Bound states of a tree with three attractive vertices and three leads

The wires are AB, DE, HJ of length 1; CD, EF, EH, HI, IK of length 2; AC, DG of length 3. Half-infinite leads start at F and I (two of them). A continuous ψ has the energy ∫ψ′² + Σαψ(vertex)², with α = −1 at I; α = −1/2 at A and F; α = 0 at B, D, E and G; α = 1 at K; α = 2 at J; α = 3 at C and H. Count the levels λ = −κ² below the continuum, and bound them.

Bounds on λ and κ are rounded outwards (lower ones down, upper ones up), and for the supersolution κ coth κℓ is rounded down and κ/sinh κℓ up. Percentages and factors come from the printed bounds, and are rounded up.

For given vertex values, named after the vertices, the least energy is approached with ψ linear on the wires and nearly constant on the leads:

5A²/6 + B² + 23C²/6 + 11D²/6 + 2E² + G²/3 + 5H² + 3J² + 3K²/2 − 2AB − 2AC/3 − CD − 2DE − 2DG/3 − EF − EH − HI − 2HJ − IK
= (B − A)² − (1/6)(A + 2C)² + (9/2)(C − D/9)² + (1/3)(G − D)² + (13/9)(D − 9E/13)² + 3(J − H/3)² + (3/2)(K − I/3)² − (1/6)(I + 3H)² + (37/6)(H − 3E/37)² + (1219/962)(E − 481F/1219)² − (481/2438)F².

With three negative squares, there are exactly three negative levels.

Cutting every wire at its midpoint lowers all levels, and forcing ψ = 0 at a vertex's neighbours raises the lowest. Either way, each attractive vertex is left at the centre of a star, whose κ solves one equation.

vertex | cut star | pinned star
A | κ[tanh(κ/2) + tanh(3κ/2)] = 1/2, κ ≤ 0.538 | unbound: Σ1/ℓ = 4/3 ≥ 1/2
F | κ[1 + tanh(κ)] = 1/2, κ ≤ 0.37 | unbound: Σ1/ℓ = 1/2 ≥ 1/2
I | κ[2 + 2 tanh(κ)] = 1, κ ≤ 0.37 | unbound: Σ1/ℓ = 1 ≥ 1

So λ₁ ≥ −0.290. No pinned star binds, though the network does.

For given vertex values, the least energy plus κ²∫ψ² is a quadratic form. Its matrix Q has the diagonal α + κ×(leads) + Σκ coth κℓ and the off-diagonals −κ/sinh κℓ. At κ = 0.33, (κ coth κℓ, κ/sinh κℓ) is (1.036, 0.983) for ℓ = 1; (0.570, 0.466) for ℓ = 2; (0.435, 0.285) for ℓ = 3. Rounded down and applied to (20, 19, 2, 2, 2, 3, 2, 1, 2, 1, 1), Q gives

A: 0.971×20 − 0.983×19 − 0.285×2 = 0.173
B: 1.036×19 − 0.983×20 = 0.024
C: 4.005×2 − 0.285×20 − 0.466×2 = 1.378
D: 2.041×2 − 0.466×2 − 0.983×2 − 0.285×2 = 0.614
E: 2.176×2 − 0.983×2 − 0.466×(3 + 1) = 0.522
F: 0.400×3 − 0.466×2 = 0.268
G: 0.435×2 − 0.285×2 = 0.3
H: 5.176×1 − 0.466×(2 + 2) − 0.983×1 = 2.329
I: 0.800×2 − 0.466×(1 + 1) = 0.668
J: 3.036×1 − 0.983×1 = 2.053
K: 1.570×1 − 0.466×2 = 0.638

Such a positive vector with no negative row (a supersolution) makes Q positive semidefinite, so λ₁ ≥ −0.1089. In general Q has one negative pivot for each level below −κ². Take the pivots from A to K.

At κ = 0.314 they are 0.959, 0.024, 0.207, 0.962, 1.15, 0.188, 0.188, 4.47, 0.707, 2.80, 1.25, and at 0.313 the negative one is C's −0.0096, so −0.09860 ≤ λ₁ ≤ −0.09796.
At κ = 0.164 they are 0.869, −0.132, 4.78, 1.84, 1.50, 0.021, 0.134, 1.98, 0.242, 2.26, 0.409, and at 0.163 the negative ones are B's −0.13 and K's −0.037, so −0.02690 ≤ λ₂ ≤ −0.02656.
At κ = 0.101 they are 0.847, −0.173, 4.59, 1.80, 1.46, −0.061, 0.324, 5.28, 0.169, 2.76, 0.018, and at 0.1 the negative ones are B's −0.17, F's −0.062 and K's −0.0035, so −0.01021 ≤ λ₃ ≤ −0.01000.

Against those upper bounds, κ² of the deepest cut stars overstates the binding energies by at most a factor of 3.0, a factor of 5.2 and a factor of 14, and the supersolution, with κ set just above the numerical ground state's, overstates the first by at most 12%.